Two qubits with antisymmetric exchange, and one mode with transverse coupling

With Pauli matrices X, Y, Z and an untruncated oscillator a, in units of a's quantum,
H = Z₁ + Z₂ + 0.5(X₁Z₂ − Z₁X₂) + a†a + 0.5(X₁ + X₂)(a + a†).
Bound the ground energy E from below, by sums of squares and by constraints on the ground state's moments.

Bounds are rounded outwards (lower ones down, upper ones up). Gaps and percentages come from the printed numbers, unless stated otherwise.

H is real. A Ritz state with up to 10 quanta gives E ≤ −2.43067042, which is S ≈ 0.195 below the uncoupled level at −2.236. Dropping the square A†A with A = 0.5(X₁ + X₂) + a leaves −0.5 + Z₁ + Z₂ − 0.5(X₁X₂ − X₁Z₂ + Z₁X₂), so E ≥ −2.7913, a gap of 1.8 S.

Any other squares A†A may be dropped too, if what remains acts on the qubits alone. Letting A combine a, a† and qubit operators of the same symmetry gives −2.4407, closing 97% of that gap. Further terms in A, the best pair first, with the runners-up in brackets:
X₁X₂a and X₁X₂a†: −2.43125, 99.8% closed (in their place, the pair with Z₁Z₂a would reach about −2.43273 and that with Z₁a −2.43339).

Pruned and rounded, such a certificate is H = R + Σ Qᵢⱼvᵢ†vⱼ, with Q positive semidefinite and given by its lower triangle:
v = (X₁, iY₁, X₂, iY₂, iX₁Y₂, iY₁X₂, a, a†),
Q = [0.33; −0.243, 0.204; 0.328, −0.243, 0.33; −0.243, 0.202, −0.243, 0.204; −0.121, 0.101, −0.121, 0.101, 0.052; 0.121, −0.101, 0.121, −0.101, −0.05, 0.052; 0.342, −0.151, 0.342, −0.151, −0.075, 0.075, 0.869; 0.158, −0.151, 0.158, −0.151, −0.075, 0.075, 0, 0.131].
Expanding reproduces H's terms with oscillators, here up to adjoints:
X₁a: 0.342 + 0.158 = 0.5
X₂a: 0.342 + 0.158 = 0.5
a†a: 0.869 + 0.131 = 1
iY₁a: 0.151 − 0.151 = 0
iY₂a: 0.151 − 0.151 = 0
iX₁Y₂a: 0.075 − 0.075 = 0
iY₁X₂a: −0.075 + 0.075 = 0
What remains is R = −1.303 − 0.202(X₁ − X₂) + 0.514(Z₁ + Z₂) − 0.656X₁X₂ + 0.258(X₁Z₂ − Z₁X₂) − 0.404Y₁Y₂ + 0.1Z₁Z₂, whose lowest eigenvalue gives E ≥ −2.464. This short version closes 91% of the first gap.

Allowing every A that is linear in the oscillator is the same as minimizing ⟨H⟩ over moments of degree 2 with all ⟨A†A⟩ ≥ 0, and gives −2.430733. An eigenstate also has ⟨[H, O]⟩ = 0, which that optimum violates. Of the most violated cases, these four gain most, with shares from unrounded bounds:
[H, X₁a] = −0.5 − 0.5X₁X₂ − X₁a + 2iY₁a − iY₁X₂a has the mean 4.6e-4. Imposed alone, it closes under 1% of what is left.
[H, X₂a] = −0.5 − 0.5X₁X₂ − X₂a + 2iY₂a + iX₁Y₂a has the mean 4.6e-4. Imposed alone, it closes under 1% of what is left.
[H, X₁X₂a²] = −X₁a − X₂a − i(Y₁a² − Y₂a²) − 2X₁X₂a² + 2i(X₁Y₂a² + Y₁X₂a²) has the mean −6.2e-4. Imposed alone, it closes under 1% of what is left.
[H, iY₁Z₂a] = 0.5(Y₁Y₂ − Z₁Z₂) − Z₁a + 2X₁Z₂a − iY₁Z₂a + Y₁Y₂a² + Y₁Y₂a†a − Z₁Z₂a² − Z₁Z₂a†a has the mean 4.6e-4. Imposed alone, it closes under 1% of what is left.
A ground state has ⟨O†[H, O]⟩ ≥ 0 as well, since O cannot lower its energy. One case limits the fourth moment:
O = a²: ⟨X₁a†²a + X₂a†²a + 2a†²a²⟩ ≤ 0.

In the table O runs over the products whose commutator fits the degree, and ⟨Oᵢ†[H, Oⱼ]⟩ is a positive matrix. A row keeps the bound from a subset of its constraints if that came out higher.
constraints | moments | lower bound | gap/S | time
degree 2: squares | 51 | −2.430733 | 3.2e-4 | 20 ms
and [H, O] | 51 | −2.430701 | 1.6e-4 | 20 ms
and O†[H, O] | 51 | −2.430701 | 1.6e-4 | 50 ms
degree 4: squares alone | 125 | −2.430733 | 3.2e-4 | 50 ms
and O†[H, O] for O = a² | 125 | −2.4306788 | 4.3e-5 | 40 ms
and [H, O] | 125 | −2.4306746 | 2.1e-5 | 60 ms
and O†[H, O] | 125 | −2.43067044* | 1.0e-7 | 0.2 s
*Proved, but the solver was too inaccurate to tell whether these constraints give more.
Squares of degree 4 alone gain nothing, as their quartic terms cannot cancel. The solver's residuals are bounded with the ground state's ‖aᵏψ‖ ≤ 1, which follows from taking those powers for O. Maximizing ⟨H⟩ under the last row's constraints gives E ≤ −2.4306704 with no trial state.

With ⟨H⟩ held below the Ritz bound, the sixth row encloses these moments of the equal mixture of ground states:
moment | first row's optimum (uncertified) | proved
⟨Z₁⟩ | −0.823 | [−0.8236, −0.8235]
⟨Z₂⟩ | −0.823 | [−0.8236, −0.8235]
⟨X₁Z₂⟩ | −0.412 | [−0.4118, −0.4117]
⟨Z₁X₂⟩ | 0.412 | [0.4117, 0.4118]
⟨X₁a⟩ | −0.250 | [−0.2498, −0.2497]
⟨X₂a⟩ | −0.250 | [−0.2498, −0.2497]
⟨a²⟩ | 0.250 | [0.2497, 0.2498]
⟨a†a⟩ | 0.128 | [0.1276, 0.1278]